Raising a lower bound with T1 and T2 operators, a few at a time: two Ge–N π bonds of GeN⁻ at 2.35 Å

GeN⁻, with its nuclei 2.35 Å apart along z. We keep 4 electrons in 4 atom-centred combinations of RHF/def2-SVP orbitals, and freeze the other 36. They are 1 = px(Ge), 2 = px(N), 3 = py(Ge), 4 = py(N).

Let a_p and b_p remove an up and a down electron from orbital p, and E_pq = a_p†a_q + b_p†b_q. Then H = Σ h_pq E_pq + ½ Σ (pq|rs) (E_pq E_rs − δ_qr E_ps) is defined by these rounded integrals, with h_pq = h_qp and (pq|rs) = (qp|rs) = (rs|pq). Any others are set to zero. That can drop small repulsion integrals, apart from their mean field, which we add to h. With that and the rounding, this H is only a model of the active space. Energies are in millihartree.
h11 = −721, h22 = −1276, h33 = −721, h44 = −1276, h12 = −21, h34 = −21
(11|11) = 343, (11|22) = 211, (11|33) = 304, (11|44) = 207, (22|22) = 663, (22|33) = 207, (22|44) = 596, (33|33) = 343, (33|44) = 211, (44|44) = 663
(12|12) = 3, (13|13) = 19, (24|24) = 33, (34|34) = 3
(11|12) = −7, (11|34) = −6, (22|12) = −15, (22|34) = −14, (33|12) = −6, (33|34) = −7, (44|12) = −14, (44|34) = −15
(12|34) = 2, (13|24) = 2

E₀ is the lowest energy of this finite-basis H for N↑ = 2 up and N↓ = 2 down electrons. Write u_p = a_p†a_p and d_p = b_p†b_p for the occupations. ⟨H⟩ is linear in the moments, the expectation values of normal-ordered products, which make up the reduced density matrices (RDMs). As H is real, we can take the state to be real, so that a product and its adjoint have the same moment. We also average every state over exchanging up and down, so that ⟨d1⟩ = ⟨u1⟩ and so on. Minimizing ⟨H⟩ over all values of the moments that meet a chosen set of necessary conditions is a semidefinite program, and gives a lower bound (the variational 2-RDM method, or bootstrap).

The N-representability conditions that we impose are:
- Sum rules: ⟨(N↑ − 2)X⟩ = ⟨(N↓ − 2)X⟩ = 0, where X is 1, a_p†a_q or b_p†b_q.
- The square O†O has ⟨O†O⟩ ≥ 0 for every real combination O of the operators in a chosen basis, so that their moment matrix ⟨A†B⟩ is positive semidefinite. It has a block for each way of changing N↑ and N↓, up to exchanging them: a†a (with b†b and 1), a†b, aa, ba, a†a†, a†b†, a and a†. Complete blocks give the P (pair), Q (hole pair) and G (particle–hole) conditions.

For a cubic operator O, the three-body terms cancel in the anticommutator {O†, O} = O†O + OO†, which we take as its square. So ⟨{O†, O}⟩ ≥ 0 is one more condition on the same moments (Erdahl). Cubic operators in the basis get blocks of their own, with entries ⟨{A†, B}⟩. The blocks are a†aa (with b†ba) and b†aa, which if complete give the T2 condition, and aaa and baa, which give T1.

This H is small enough to diagonalize, so we do that first. To make a trial state, we take the main kets of the exact lowest state, and optimize and round their amplitudes. This trial state, which we don't normalize, gives an upper bound. In its kets, pq creates the singlet pair a_p†b_q† + a_q†b_p†, and pp creates a_p†b_p†.
ψ = 100|12 34⟩ + 43|12 44⟩ + 43|22 34⟩ + 32|13 24⟩ + 30|11 44⟩ + 30|22 33⟩ + 19|11 34⟩ + 19|12 33⟩ + 11|22 44⟩ − 6|11 22⟩ − 6|33 44⟩
Its energy is U ≈ −2370.208. The orbitals hold 0.93, 1.07, 0.93 and 1.07 electrons. By the gap we mean U minus the lower bound, and by a gain or loss a rise or fall of the lower bound. We also use E₀ to judge our progress and decide when to stop.

We start with every linear and quadratic operator in the basis. The bound is then −2378.61.

At each step we look for single operators or small groups that would rule out the current minimizer, and shortlist them, mainly by cheap estimates that use ψ. We try each candidate by solving again, and keep the one that raises the bound most per operator. Those that we show or work through are picked afterwards: the winner, and a sample that favours large gains and violations. Choices are made before rounding, and ties or very near ties are broken arbitrarily. Gains, losses and computed bounds follow from the rounded gaps, so a very small gain or loss shows as zero. Moments, matrix entries, weights and other diagnostics are each rounded from unrounded values, so they can disagree in the last digits, or show as zero when small. Numbers are computed in floating point unless they are called proved. Proved bounds are rounded outwards, and the windows between them come from the printed numbers. By the minimizer we mean the optimal moments, taken near their analytic centre if they aren't unique.

The dual solution is a certificate: it writes ⟨H⟩ as the bound plus nonnegative terms, such as weighted squares. A term's slack is its value in ψ, so the slacks add up to the gap and show where the bound, or ψ, falls short. In a tight certificate, an operator's square can therefore have a large weight only if the operator nearly annihilates ψ. A certificate's split into squares isn't unique, so squares that we quote in different places can come from different splits.

Step 1. The gap is 8.40. We try 24 candidates, and show 4.
Terms with most slack, taking at most one from each block: the square of u2 + u4 + d2 − 2.14 + … with weight 236 has 4.3.
The off-diagonal moments that lower the minimizer's energy most, relative to ψ, are ⟨a1†a2⟩ = 0.320 (0.303 in ψ; coefficient −84 in ⟨H⟩, counting every term with this moment), ⟨a3†a4⟩ = 0.320 (0.303 in ψ; coefficient −84 in ⟨H⟩), ⟨a2†b2†b4a4⟩ = −0.030 (−0.009 in ψ; coefficient 66 in ⟨H⟩) and ⟨d2a1†a2⟩ = 0.211 (0.196 in ψ; coefficient −60 in ⟨H⟩).
Gains from some candidates: b3†b1a1, b3†b2a1, b3†b2a2, b4†b1a1 and b4†b2a2 → 0.71; b1†a3a2, b2†a3a1, b2†a3a2, b2†a4a2 and b3†a2a1 → 1.25; b1a2a1, b4a3a1, b3a3a2, b4a3a2 and b4a4a2 → 1.25; b4a3a1, b3a3a2, b4a3a2 and b4a4a2 → 0.48.
A larger group can help where its members can't. So when progress is slow, we may also add many of a block's operators at once, and repeatedly drop those that the certificate needs least. Of the groups along the way that are small enough for one step (never over 14) and keep over 15% of the gain that the pruning starts with, we take the one that gains most per operator. Blocks that are hardly violated or lack fewer than four operators are left out. A dash means that the operators added gain too little to be worth pruning, or that pruning left no such group. In block a†aa the pruning starts from only 64 of the missing operators.
block | lowest eigenvalue if complete | missing operators | gain from all | group left by pruning | its gain | per operator
a†aa | −0.056 | 88 | 4.66 | u1a3, u1a4, a2†a4a1, u2a3, u3a4, u4a3, d1a3, d1a4, b2†b4a1, b3†b1a1, d3a3, d3a4, b3†b4a4, d4a3 | 1.72 | 0.12
b†aa | −0.033 | 24 | 3.04 | b1†a4a2, b2†a2a1, b2†a4a1, b3†a4a2, b4†a2a1, b4†a4a1, b4†a3a2, b4†a4a2 | 1.77 | 0.22
baa | −0.033 | 24 | 3.04 | b2a2a1, b4a2a1, b1a3a1, b2a3a1, b3a3a1, b2a4a1, b4a4a1, b2a3a2 | 1.77 | 0.22
We keep b1†a3a2, b2†a3a1, b2†a3a2, b2†a4a2 and b3†a2a1.

If a square averages to −v at the minimizer, forcing it up to zero should raise the bound by about kv²/2, where k is its stiffness. A new operator often gains more than that, since it allows other squares too. One extra solve gives the stiffness of every square: 1/k = gᵀ(∇²Φ)⁻¹g, where g is the gradient of that average with respect to the independent moments, and Φ = −μ Σ log det is the interior-point solver's barrier, summed over the blocks and scalar inequalities, at the central path's point with μ = gap/200.

Step 2. The gap is 7.15. We try 22 candidates, and show 8.
The minimizer has ⟨u1u2⟩ = 0.009 (0.025 in ψ) and ⟨u3⟩ = 0.448 (0.463 in ψ). For A = b3†a2a1, B = b1†a4a2 and C = b1†a3a2,
⟨{A†, A}⟩ = ⟨u3⟩ + ⟨u1u2⟩ − ⟨u1d3⟩ − ⟨u2d3⟩ = 0.0058
⟨{A†, B}⟩ = ⟨a1†b1†b4a3⟩ = −0.0187, ⟨{B†, B}⟩ = ⟨u1⟩ − ⟨u1d2⟩ − ⟨u1d4⟩ + ⟨u2u4⟩ = 0.052
⟨{A†, C}⟩ = ⟨a1†b1†b3a3⟩ = −0.021, ⟨{B†, C}⟩ = −⟨d1a3†a4⟩ + ⟨u2a3†a4⟩ = 0.014, ⟨{C†, C}⟩ = ⟨u1⟩ − ⟨u1d2⟩ − ⟨u1d3⟩ + ⟨u2u3⟩ = 0.15
So O = A + 0.3B + 0.1C has ⟨{O†, O}⟩ = −0.0026, against 0.0056 in ψ.
Adding b1†a4a2 would give the enlarged matrix the lowest eigenvalue −0.010, whose eigenvector's square has stiffness 3700, which suggests a gain of 0.19. It gains 0.32.
Other candidates:
add | lowest eigenvector of the enlarged matrix | eigenvalue −v | eigenvector's square in ψ | k | kv²/2 | gain
b1†a4a2, b2†a4a1 | 0.5 b2†a4a1 + 0.5 b1†a4a2 + 0.4 b3†a2a1 + 0.3 b1†a3a2 + … | −0.017 | 0.0066 | 1600 | 0.23 | 0.38
b1†a4a2, b2†a4a1, b4†a2a1 | 0.6 b4†a2a1 − 0.5 b2†a4a1 − 0.5 b1†a4a2 − 0.3 b3†a2a1 + … | −0.022 | 0.0031 | 3600 | 0.87 | 1.00
b2†a4a3 | b2†a4a3 | −0.0029 | 0.0017 | 19000 | 0.08 | 0.08
b3†a4a3 | 0.9 b3†a4a3 − 0.4 b2†a3a1 − 0.2 b1†a3a2 − 0.1 b2†a3a2 + … | −0.012 | 0.013 | 1600 | 0.12 | 0.20
b4†a2a1 | 0.8 b4†a2a1 + 0.4 b1†a3a2 + 0.4 b2†a3a1 + 0.2 b2†a4a2 + … | −0.014 | 0.0021 | 2100 | 0.21 | 0.38
b2a2a1, b4a4a1 | b2a2a1 + 0.1 b4a4a1 | −0.0063 | 0.0013 | 17000 | 0.34 | 0.23
b2a2a1, b3a4a2 | b2a2a1 + 0.1 b3a4a2 | −0.0081 | 0.0013 | 9400 | 0.31 | 0.26
We keep b4†a2a1, which takes two electrons from px(Ge) and px(N) and puts one into py(N). To see why b4†a2a1 and b2†a3a2 go together, note that b4†a2a1|11 22⟩ = −b2†a3a2|12 34⟩. These kets have amplitudes −6 and 100 in ψ, so they cancel in b4†a2a1 − 0.06 b2†a3a2. Its square averages to 0.00036 in ψ, against 0.0017 for b4†a2a1 alone. The new certificate has b4†a2a1 in the square of b4†a2a1 + 0.15 b1†a3a2 + 0.14 b2†a3a1 − 0.05 b2†a3a2 + 0.04 b3†a2a1 + …, with weight 51, and its cross terms with b4†a2a1 supply −4.2 of the coefficient −24 of ⟨d1a3†a4⟩ in ⟨H⟩.

Step 3. The gap is 6.77. We try 22 candidates, and show 10.
(a) The minimizer has ⟨u1d3⟩ = 0.11 (0.15 in ψ) and ⟨u4⟩ = 0.553 (0.537 in ψ). For A = b1a4a3, B = b4a4a2 and C = b3a3a2,
⟨{A†, A}⟩ = 1 − ⟨u1⟩ − ⟨u3⟩ − ⟨u4⟩ + ⟨u1d3⟩ + ⟨u1d4⟩ + ⟨u3u4⟩ = 0.006
⟨{A†, B}⟩ = ⟨a1†b3†b2a4⟩ = 0.011, ⟨{B†, B}⟩ = 1 − ⟨u2⟩ − 2⟨u4⟩ + ⟨u2u4⟩ + ⟨u2d4⟩ + ⟨u4d4⟩ = 0.051
⟨{A†, C}⟩ = −⟨a1†b4†b2a3⟩ = −0.031, ⟨{B†, C}⟩ = ⟨a3†b3†b4a4⟩ = 0.036, ⟨{C†, C}⟩ = 1 − ⟨u2⟩ − 2⟨u3⟩ + ⟨u2u3⟩ + ⟨u2d3⟩ + ⟨u3d3⟩ = 0.14
So O = A − 0.4B + 0.3C has ⟨{O†, O}⟩ = −0.0093, against 0.034 in ψ.
Adding b3a3a2, b4a4a2 and b1a4a3 would give eigenvalue −0.0068 and stiffness 1400, so we expect 0.03. They gain 0.05, though none of them helps alone.
(b) The minimizer has ⟨a1†a4†a3a2⟩ = 0.19 (0.15 in ψ; coefficient 0 in ⟨H⟩) and ⟨u1⟩ = 0.450 (0.463 in ψ). For A = b1†a4a1, B = b1†a3a2 and C = b2†a4a2,
⟨{A†, A}⟩ = ⟨u1⟩ + ⟨u1u4⟩ − ⟨u1d1⟩ − ⟨u1d4⟩ = 0.267
⟨{A†, B}⟩ = ⟨a1†a4†a3a2⟩ = 0.194, ⟨{B†, B}⟩ = ⟨u1⟩ − ⟨u1d2⟩ − ⟨u1d3⟩ + ⟨u2u3⟩ = 0.142
⟨{A†, C}⟩ = −⟨a1†b2†b1a2⟩ = −0.377, ⟨{B†, C}⟩ = −⟨a1†b4†b3a2⟩ = −0.242, ⟨{C†, C}⟩ = ⟨u2⟩ + ⟨u2u4⟩ − ⟨u2d2⟩ − ⟨u2d4⟩ = 0.527
So O = A − 0.5B + 0.5C has ⟨{O†, O}⟩ = −0.016, against 0.0004 in ψ.
Adding b1†a4a1 would give eigenvalue −0.013 and stiffness 1300, so we expect 0.11. It gains 0.17.
(c) The minimizer has ⟨u2⟩ = 0.549 (0.537 in ψ) and ⟨u1u2⟩ = 0.006 (0.025 in ψ). For A = b2a2a1 and B = b3a4a2,
⟨{A†, A}⟩ = 1 − ⟨u1⟩ − 2⟨u2⟩ + ⟨u1u2⟩ + ⟨u1d2⟩ + ⟨u2d2⟩ = 0.0024
⟨{A†, B}⟩ = −⟨a1†b2†b3a4⟩ = −0.049, ⟨{B†, B}⟩ = 1 − ⟨u2⟩ − ⟨u3⟩ − ⟨u4⟩ + ⟨u2u4⟩ + ⟨u2d3⟩ + ⟨u3d4⟩ = 0.53
So O = A + 0.1B has ⟨{O†, O}⟩ = −0.0021, against 0.0013 in ψ.
Adding b2a2a1 and b3a4a2 would give eigenvalue −0.0020 and stiffness 17000, so we expect 0.03. They gain 0.05, though neither helps alone.
Gains from other candidates: b1†a2a1, b3†a4a1 and b4†a3a1 → 0.05; b1†a3a1 → 0.23; b1†a4a2 → 0.39; b2†a4a1 → 0.22; b4a2a1, b1a3a1 and b2a3a2 → 0.02; b3a4a1, b4a4a2 and b1a4a3 → 0.02; b1a4a2 and b4a4a3 → 0.04.
We keep b1†a4a2, which takes two electrons from px(N) and py(N) and puts one into px(Ge).

Step 4. The gap is 6.38. We try 22 candidates, and show 8.
The minimizer has ⟨u4d4⟩ = 0.139 (0.113 in ψ) and ⟨a3†b4†b3a4⟩ = 0.383 (0.375 in ψ; coefficient 6 in ⟨H⟩). For A = b4†a4a1, B = b3†a3a1 and C = b3†a4a1,
⟨{A†, A}⟩ = ⟨u4⟩ + ⟨u1u4⟩ − ⟨u1d4⟩ − ⟨u4d4⟩ = 0.260
⟨{A†, B}⟩ = −⟨a3†b4†b3a4⟩ = −0.383, ⟨{B†, B}⟩ = ⟨u3⟩ + ⟨u1u3⟩ − ⟨u1d3⟩ − ⟨u3d3⟩ = 0.543
⟨{A†, C}⟩ = ⟨a3†a4⟩ − ⟨d1a3†a4⟩ − ⟨d4a3†a4⟩ = −0.016, ⟨{B†, C}⟩ = ⟨u1a3†a4⟩ − ⟨d3a3†a4⟩ = 0.05, ⟨{C†, C}⟩ = ⟨u3⟩ + ⟨u1u4⟩ − ⟨u1d3⟩ − ⟨u3d4⟩ = 0.13
So O = A + 0.7B − 0.1C has ⟨{O†, O}⟩ = −0.013, against 0.0046 in ψ.
Adding b3†a3a1, b3†a4a1 and b4†a4a1 would give eigenvalue −0.0091 and stiffness 1200, so we expect 0.05. They gain 0.06, though none of them helps alone.
Other candidates:
add | eigenvector | −v | in ψ | k | kv²/2 | gain
b1†a3a1 | 0.6 b2†a3a2 + 0.5 b1†a3a1 − 0.4 b2†a3a1 − 0.3 b1†a3a2 + … | −0.015 | 0.0021 | 1200 | 0.14 | 0.20
b1†a4a1 | 0.8 b1†a4a1 − 0.4 b1†a3a2 + 0.4 b2†a4a2 − 0.2 b3†a2a1 + … | −0.017 | 0.0021 | 1200 | 0.17 | 0.17
b2†a4a1 | 0.7 b2†a4a1 + 0.4 b1†a4a2 − 0.4 b2†a3a2 − 0.3 b4†a2a1 + … | −0.013 | 0.0059 | 2800 | 0.24 | 0.23
b3†a3a1, b4†a3a1, b4†a4a1 | 0.8 b4†a4a1 + 0.6 b3†a3a1 − 0.2 b4†a3a1 | −0.0090 | 0.0051 | 1200 | 0.05 | 0.06
b3†a4a3 | 0.7 b3†a4a3 − 0.4 b2†a3a1 − 0.4 b1†a3a2 − 0.3 b1†a4a2 + … | −0.012 | 0.018 | 1600 | 0.12 | 0.24
b4a3a1, b3a4a1 | 0.8 b3a4a1 − 0.6 b4a3a1 | −0.0079 | 0.0034 | 1200 | 0.04 | 0.05
b2a4a1, b1a4a2 | 0.8 b2a4a1 − 0.6 b1a4a2 | −0.0052 | 0.0034 | 940 | 0.01 | 0.01
We keep b3†a4a3, which takes two electrons from py(Ge) and py(N) and puts one into py(Ge).

Step 5. The gap is 6.14. We try 16 candidates, and show 9.
Slack in each block or other part of the certificate, leaving out any that rounds to zero: a†a 3.9, a†b 0.3, ba 0.2, a†b† 1.1, b†aa 0.6.
Off the diagonal, the energy is lowered most by ⟨a1†a2⟩ = 0.311 (0.303 in ψ; coefficient −84 in ⟨H⟩), ⟨d2a1†a2⟩ = 0.205 (0.196 in ψ; coefficient −60 in ⟨H⟩) and ⟨d4a1†a2⟩ = 0.183 (0.175 in ψ; coefficient −56 in ⟨H⟩).
The minimizer has ⟨u1d3⟩ = 0.134 (0.151 in ψ) and ⟨u4⟩ = 0.547 (0.537 in ψ). For A = b3a4a1 and B = b4a3a1,
⟨{A†, A}⟩ = 1 − ⟨u1⟩ − ⟨u3⟩ − ⟨u4⟩ + ⟨u1u4⟩ + ⟨u1d3⟩ + ⟨u3d4⟩ = 0.2832
⟨{A†, B}⟩ = ⟨a3†b4†b3a4⟩ = 0.3838, ⟨{B†, B}⟩ = 1 − ⟨u1⟩ − ⟨u3⟩ − ⟨u4⟩ + ⟨u1u3⟩ + ⟨u1d4⟩ + ⟨u3d4⟩ = 0.509
So O = A − 0.75B has ⟨{O†, O}⟩ = −0.0062, against 0.0056 in ψ.
Adding b4a3a1 and b3a4a1 would give eigenvalue −0.0040 and stiffness 1300, so we expect 0.01. They gain 0.02.
Other candidates:
add | eigenvector | −v | in ψ | k | kv²/2 | gain
b1†a3a1 | 0.5 b2†a3a2 + 0.5 b1†a3a1 − 0.5 b2†a3a1 − 0.4 b1†a3a2 + … | −0.019 | 0.0041 | 1300 | 0.23 | 0.29
b1†a4a1 | 0.7 b1†a4a1 + 0.5 b2†a4a2 − 0.3 b1†a3a2 − 0.2 b3†a2a1 + … | −0.012 | 0.0021 | 1100 | 0.08 | 0.11
b2†a4a1 | 0.7 b2†a4a1 + 0.5 b1†a4a2 − 0.3 b2†a3a2 + 0.3 b1†a3a2 + … | −0.011 | 0.0044 | 2900 | 0.18 | 0.27
b4†a4a3 | 0.7 b4†a4a3 − 0.5 b2†a3a1 − 0.3 b1†a3a2 + 0.3 b3†a4a3 + … | −0.0062 | 0.0057 | 1400 | 0.03 | 0.05
b3a3a1, b4a3a1, b3a4a1 | 0.8 b3a4a1 − 0.6 b4a3a1 − 0.2 b3a3a1 | −0.0068 | 0.0064 | 1500 | 0.03 | 0.04
b1a4a1, b2a4a1, b1a4a2 | 0.8 b2a4a1 − 0.6 b1a4a2 − 0.1 b1a4a1 | −0.0060 | 0.0036 | 1000 | 0.02 | 0.02
b2a4a1, b1a4a2 | 0.8 b2a4a1 − 0.6 b1a4a2 | −0.0037 | 0.0035 | 1000 | 0.01 | 0.01
b2a4a1, b1a4a2, b2a4a2 | 0.8 b2a4a1 − 0.6 b1a4a2 + 0.2 b2a4a2 | −0.0069 | 0.0065 | 1100 | 0.03 | 0.03
We keep b1†a3a1, which takes two electrons from px(Ge) and py(Ge) and puts one into px(Ge). Note that (b2†a3a2)†|12 34⟩ = −(b1†a3a1)†|12 34⟩ and (b2†a3a2)†|13 24⟩ = (b1†a3a1)†|12 34⟩. In ψ, |12 34⟩ and |13 24⟩ have amplitudes 100 and 32, so they cancel in the adjoint of b2†a3a2 + 0.68 b1†a3a1. Its square averages to 0.0054 in ψ, against 0.27 for b2†a3a2 alone. The new certificate has b1†a3a1 in the square of b1†a3a2 + 0.9 b2†a3a1 − 0.78 b4†a2a1 − 0.69 b1†a3a1 − 0.54 b2†a3a2 + …, with weight 11, and its cross terms with b1†a3a1 supply −13 of the coefficient −84 of ⟨a1†a2⟩ in ⟨H⟩.

Step 6. The gap is 5.85. We try 14 candidates, and show 7.
The minimizer has ⟨u2⟩ = 0.550 (0.537 in ψ) and ⟨a1†a4†a3a2⟩ = 0.175 (0.149 in ψ; coefficient 0 in ⟨H⟩). For A = b4a2a1, B = b2a4a1 and C = b2a3a2,
⟨{A†, A}⟩ = 1 − ⟨u1⟩ − ⟨u2⟩ − ⟨u4⟩ + ⟨u1u2⟩ + ⟨u1d4⟩ + ⟨u2d4⟩ = 0.034
⟨{A†, B}⟩ = ⟨a2†b4†b2a4⟩ = −0.0878, ⟨{B†, B}⟩ = 1 − ⟨u1⟩ − ⟨u2⟩ − ⟨u4⟩ + ⟨u1u4⟩ + ⟨u1d2⟩ + ⟨u2d4⟩ = 0.288
⟨{A†, C}⟩ = −⟨a1†b4†b2a3⟩ = −0.0340, ⟨{B†, C}⟩ = ⟨a1†a4†a3a2⟩ = 0.175, ⟨{C†, C}⟩ = 1 − 2⟨u2⟩ − ⟨u3⟩ + ⟨u2u3⟩ + ⟨u2d2⟩ + ⟨u2d3⟩ = 0.126
So O = A + 0.7B − 0.7C has ⟨{O†, O}⟩ = −0.010, against 0.0014 in ψ.
Adding b4a2a1, b2a4a1 and b2a3a2 would give eigenvalue −0.0049 and stiffness 7100, so we expect 0.09. They gain 0.11, though none of them helps alone.
Other candidates:
add | eigenvector | −v | in ψ | k | kv²/2 | gain
b1†a2a1, b3†a3a2, b4†a4a2 | 0.6 b3†a3a2 + 0.6 b4†a4a2 − 0.6 b1†a2a1 | −0.0016 | 0.00001 | 930 | <0.01 | 0.01
b1†a4a1 | 0.5 b4†a2a1 − 0.5 b3†a2a1 + 0.5 b1†a4a1 − 0.3 b3†a4a3 + … | −0.0012 | 0.0010 | 9400 | 0.01 | 0.04
b2†a4a1 | 0.7 b4†a2a1 − 0.5 b2†a4a1 − 0.4 b1†a4a2 + 0.2 b2†a3a2 + … | −0.0043 | 0.0016 | 6600 | 0.06 | 0.12
b4†a4a3 | 0.7 b4†a4a3 − 0.5 b2†a3a1 − 0.4 b1†a3a2 + 0.2 b2†a3a2 + … | −0.011 | 0.0050 | 1100 | 0.07 | 0.10
b4a3a1, b3a4a1, b1a4a3 | 0.6 b3a4a1 − 0.6 b4a3a1 − 0.6 b1a4a3 | −0.0016 | 0.00001 | 930 | <0.01 | 0.01
b4a4a1, b4a3a2, b3a4a2 | 0.8 b4a3a2 − 0.5 b3a4a2 − 0.4 b4a4a1 | −0.0020 | 0.00019 | 1500 | <0.01 | 0.01
We keep b2†a4a1, which takes two electrons from px(Ge) and py(N) and puts one into px(N).

Step 7. The gap is 5.73. We try 13 candidates, and show 6.
Terms with most slack: the square of u4 + d4 + 0.93 u2 − 1.98 + … with weight 225 has 3.4.
The minimizer has ⟨u4⟩ = 0.548 (0.537 in ψ) and ⟨u1u3⟩ = 0.223 (0.255 in ψ). For A = b4a3a1, B = b3a4a1 and C = b1a4a3,
⟨{A†, A}⟩ = 1 − ⟨u1⟩ − ⟨u3⟩ − ⟨u4⟩ + ⟨u1u3⟩ + ⟨u1d4⟩ + ⟨u3d4⟩ = 0.495
⟨{A†, B}⟩ = ⟨a3†b4†b3a4⟩ = 0.3724, ⟨{B†, B}⟩ = 1 − ⟨u1⟩ − ⟨u3⟩ − ⟨u4⟩ + ⟨u1u4⟩ + ⟨u1d3⟩ + ⟨u3d4⟩ = 0.286
⟨{A†, C}⟩ = −⟨a1†b4†b1a4⟩ = −0.1333, ⟨{B†, C}⟩ = ⟨a1†b3†b1a3⟩ = −0.0886, ⟨{C†, C}⟩ = 1 − ⟨u1⟩ − ⟨u3⟩ − ⟨u4⟩ + ⟨u1d3⟩ + ⟨u1d4⟩ + ⟨u3u4⟩ = 0.042
So O = A − B + C has ⟨{O†, O}⟩ = −0.011, against 0 in ψ.
Adding b4a3a1, b3a4a1 and b1a4a3 would give eigenvalue −0.0038 and stiffness 750, so we expect 0.01. They gain 0.02, though none of them helps alone.
Other candidates:
add | eigenvector | −v | in ψ | k | kv²/2 | gain
b1†a4a1 | 0.6 b1†a4a1 − 0.5 b3†a4a3 + 0.3 b2†a4a2 + 0.3 b2†a3a1 + … | −0.0021 | 0.0032 | 3700 | 0.01 | 0.03
b3†a3a1, b4†a4a1, b4†a3a2 | 0.8 b4†a4a1 + 0.4 b3†a3a1 − 0.4 b4†a3a2 | −0.0010 | 0.00006 | 3200 | <0.01 | 0.01
b4†a4a3 | 0.7 b4†a4a3 − 0.4 b1†a3a2 − 0.4 b2†a3a1 + 0.3 b2†a3a2 + … | −0.010 | 0.0025 | 1600 | 0.08 | 0.13
b4a2a1, b2a4a1, b2a3a2 | 0.7 b4a2a1 + 0.5 b2a4a1 − 0.5 b2a3a2 | −0.0036 | 0.00002 | 13000 | 0.08 | 0.09
b4a2a1, b4a4a3 | b4a4a3 + 0.3 b4a2a1 | −0.00050 | 0.00067 | 36000 | <0.01 | 0.01
We keep b4†a4a3, which takes two electrons from py(Ge) and py(N) and puts one into py(N). Note that b4†a4a3|13 24⟩ = −b2†a3a2|12 34⟩. These kets have amplitudes 32 and 100 in ψ, so they cancel in b4†a4a3 + 0.32 b2†a3a2. Its square averages to 0.010 in ψ, against 0.049 for b4†a4a3 alone. The new certificate has b4†a4a3 in the square of b4†a2a1 + 0.9 b4†a4a3 + 0.84 b2†a3a2 − 0.72 b2†a4a1 + …, with weight 22, and its cross terms with b4†a4a3 supply 33 of the coefficient 66 of ⟨a2†b4†b2a4⟩ in ⟨H⟩.

At step 5 we also tried adding many operators at once and pruning them, but got no better small group. With 11 operators added, the bound is −2375.81 and the gap is 5.60. We stop here, after trying two more steps and undoing them, because they gain little per operator. The first one's best candidate, b3a3a1, b4a3a1, b3a4a1, b4a4a1, b3a4a2 and b4a4a2, found by adding many operators at once and pruning them, would gain 0.24, which is only 0.040 per operator.

To judge what completing one block would gain, we can add up kv²/2 over the negative eigenvectors that it would have at the last minimizer:
block | lowest eigenvalue | Σ kv²/2 | gain
a†aa | −0.014 | 2.7 | 1.86
b†aa | −0.0058 | 0.27 | 0.24
aaa | 0 | 0 | 0.00
baa | −0.0058 | 0.27 | 0.24
Completing every cubic block would leave a gap of 3.74.

The sum-of-squares certificate for the conditions that we chose, rounded to rational numbers and verified in exact arithmetic, proves E₀ ≥ −2375.81. These are some of its main squares:
weight | operator | slack
216 | u4 + d4 + 0.94 u2 − 1.96 + … | 3.4
5.1 | a4†b4 + 0.98 a1†b1 + 0.98 a3†b3 + 0.96 a2†b2 + … | 0.0004
75 | b4†a2a1 − 0.26 b2†a4a1 + 0.26 b4†a4a3 − 0.24 b3†a2a1 + … | 0.01
33 | b2†a3a1 + 0.84 b1†a3a2 − 0.71 b3†a4a3 + 0.31 b3†a2a1 + … | 0.5
23 | b2†a4a1 + 0.59 b1†a4a2 − 0.42 b3†a2a1 − 0.37 b4†a4a3 + … | 0.2
12 | b2†a3a2 + 0.88 b4†a4a3 + 0.76 b1†a4a2 + 0.56 b3†a2a1 + … | 0.1
Note that b4†a2a1|11 22⟩ = b4†a4a3|13 24⟩. These kets have amplitudes −6 and 32 in ψ, so they cancel in b4†a2a1 + 0.19 b4†a4a3. Its square averages to less than 0.000001 in ψ, against 0.0017 for b4†a2a1 alone.

With the trial state, we have proved −2375.81 ≤ E₀ ≤ −2370.20, a window of 5.61. Our earlier diagonalization gave E₀ ≈ −2370.30, so the lower bound is off by 5.51 and the upper by 0.10.